Density-matrix conditions for a seven-site cluster with 13 bonds in the Hubbard model

The seven sites have one orbital each, and the 13 bonds are 1–2–…–7, 1–3, 1–5, 1–7, 3–6, 4–6, 4–7 and 5–7. The Hamiltonian is H = −t Σ hᵢⱼ + U Σ nᵢ↑nᵢ↓, where hᵢⱼ = Σσ (c†ᵢσ cⱼσ + h.c.) hops along a bond. Here t = 1 and U = 4, so energies are in units of t.

We bound E₀, the lowest energy of this finite lattice model with five electrons and any spin, by minimizing ⟨H⟩ under conditions that every two-electron density matrix obeys. The dual solutions are verified in interval arithmetic.

Bounds are rounded outwards (lower ones down, upper ones up). Gaps, gains and their percentages come from the printed numbers.

The one-electron levels are −3.856, −1.322, −0.414, 1 (twice), 1.177 and 2.414, so five free electrons leave an open shell, with one in the orbital at −0.414. The best determinant found gives E₀ ≤ −7.525 and a Lanczos vector of spin 1/2 over 735 determinants gives E₀ ≤ −8.294, a correlation energy of 0.769.

Averaged over spin rotations and the eight permutations of the sites that preserve H, the one- and two-electron density matrices have 156 distinct entries, which fix ⟨H⟩ and are tied by ⟨Σnᵢ⟩ = 5 and ⟨c†c(Σnᵢ − 5)⟩ = 0. Condition D asks for ⟨A†A⟩ ≥ 0 for every combination A of products cc, which gives blocks of 28 singlet and 21 triplet pairs. Alone, it lets all 10 electron pairs take the ground state of two electrons with the one-body terms divided by 4. That energy is at least −1.7023 for a singlet and −1.2944 for a triplet, so E₀ ≥ 10×(−1.7023) = −17.0230. This puts 4.63 electrons in one orbital.

Q does the same for c†c†, and G for c†c less a constant, with 49 charge and 49 spin operators. T1 and T2 ask for ⟨A†A + AA†⟩ ≥ 0 with A made of ccc or of c†cc, in which three-electron terms cancel; T2 has 343 spin-½ and 147 spin-3/2 operators. Symmetry splits the blocks further.

conditions | largest block | seconds | E₀ ≥ | gap/correlation energy
DQ | 11 | 0.05 | −9.334 | 135%
DG | 15 | 0.1 | −8.575 | 37%
DQG | 15 | 0.1 | −8.532 | 31%
DQG + T1 | 30 | 0.3 | −8.474 | 23%
DQG + T2 terms within a bond | 27 | 0.2 | −8.524 | 30%
DQG + T2 terms on any two sites | 39 | 0.2 | −8.502 | 27%
DQG + T1 + T2 | 93 | 1.3 | −8.359 | 8.5%
DQG at Sᶻ = ½, without the spin average | 29 | 0.5 | −8.398 | 14%

The optima found violate the missing conditions by these lowest eigenvalues, for A with a unit vector of coefficients over distinct products of spin orbitals.

optimum | Q (singlet, triplet) | G (charge, spin) | T1 (spin ½, 3/2) | T2 (spin ½, 3/2)
D | −1.4, −1.4 | −0.72, −6.9 | −1.4, −1.4 | −6.9, −6.9
DQ | imposed | −0.10, −0.19 | −0.069, −0.041 | −0.22, −0.22
DG | −0.084, ≥ 0 | imposed | −0.10, −0.0049 | −0.15, −0.031
DQG | imposed | imposed | −0.021, −0.0057 | −0.039, −0.021
DQG + T1 | imposed | imposed | imposed | −0.017, −0.013

A most violated T2 operator at the DQG optimum has 8%, 56% and 36% of its weight on one, two and three sites. Of the 0.173 that T1 and T2 gain together, T1 alone brings 34% and T2 within bonds 5%. Taking one block out of DQG lowers its unrounded bound by 0.463 for D's singlets, 0.304 for G's spin block, 0.043 for Q's singlets, 0.043 for G's charge block and 0.011 for D's triplets, and by under 0.001 for Q's triplets. Some of the uncertified optimal moments compare with the symmetry-averaged trial state's as follows.

moment | DQ | DQG | all five | trial state
⟨n₁⟩ | 0.820 | 0.825 | 0.826 | 0.829
⟨n₂⟩ | 0.816 | 0.856 | 0.858 | 0.865
⟨n₄⟩ | 0.636 | 0.623 | 0.623 | 0.619
⟨n₁↑n₁↓⟩ | 0.035 | 0.059 | 0.070 | 0.076
⟨n₂↑n₂↓⟩ | 0.046 | 0.063 | 0.071 | 0.075
⟨n₄↑n₄↓⟩ | 0.008 | 0.033 | 0.041 | 0.044
⟨h₁₂⟩ | 1.214 | 1.111 | 1.116 | 1.132
⟨h₁₃⟩ | 0.843 | 0.716 | 0.700 | 0.699
⟨h₁₅⟩ | 0.430 | 0.486 | 0.501 | 0.494
⟨h₄₅⟩ | 0.670 | 0.672 | 0.664 | 0.671
⟨h₄₆⟩ | 1.127 | 1.106 | 1.129 | 1.144
⟨S₁·S₂⟩ | −0.395 | −0.289 | −0.276 | −0.282
⟨S₁·S₃⟩ | −0.171 | −0.048 | −0.029 | −0.013
⟨S₁·S₅⟩ | −0.025 | −0.024 | −0.022 | −0.013
⟨S₄·S₅⟩ | −0.094 | −0.059 | −0.049 | −0.045
natural occupation 2 | 1.911 | 1.799 | 1.796 | 1.824
natural occupation 3 | 0.879 | 0.932 | 0.966 | 0.974
natural occupation 4 | 0.089 | 0.157 | 0.154 | 0.149

As U varies, the first three rungs give these lower bounds.

U | best determinant | trial spin | E₀ ≤ | DQ | DG | DQG | last gap/correlation energy
−4 | −14.361 | 1/2 | −15.335 | −41.951 | −16.198 | −16.167 | 85%
1 | −9.897 | 1/2 | −9.963 | −10.132 | −9.991 | −9.984 | 32%
2 | −9.041 | 1/2 | −9.292 | −9.757 | −9.385 | −9.366 | 29%
4 | −7.525 | 1/2 | −8.294 | −9.334 | −8.575 | −8.532 | 31%
8 | −5.637 | 1/2 | −7.171 | −8.972 | −7.826 | −7.752 | 38%
16 | −4.358 | 1/2 | −6.265 | −8.731 | −7.324 | −7.230 | 51%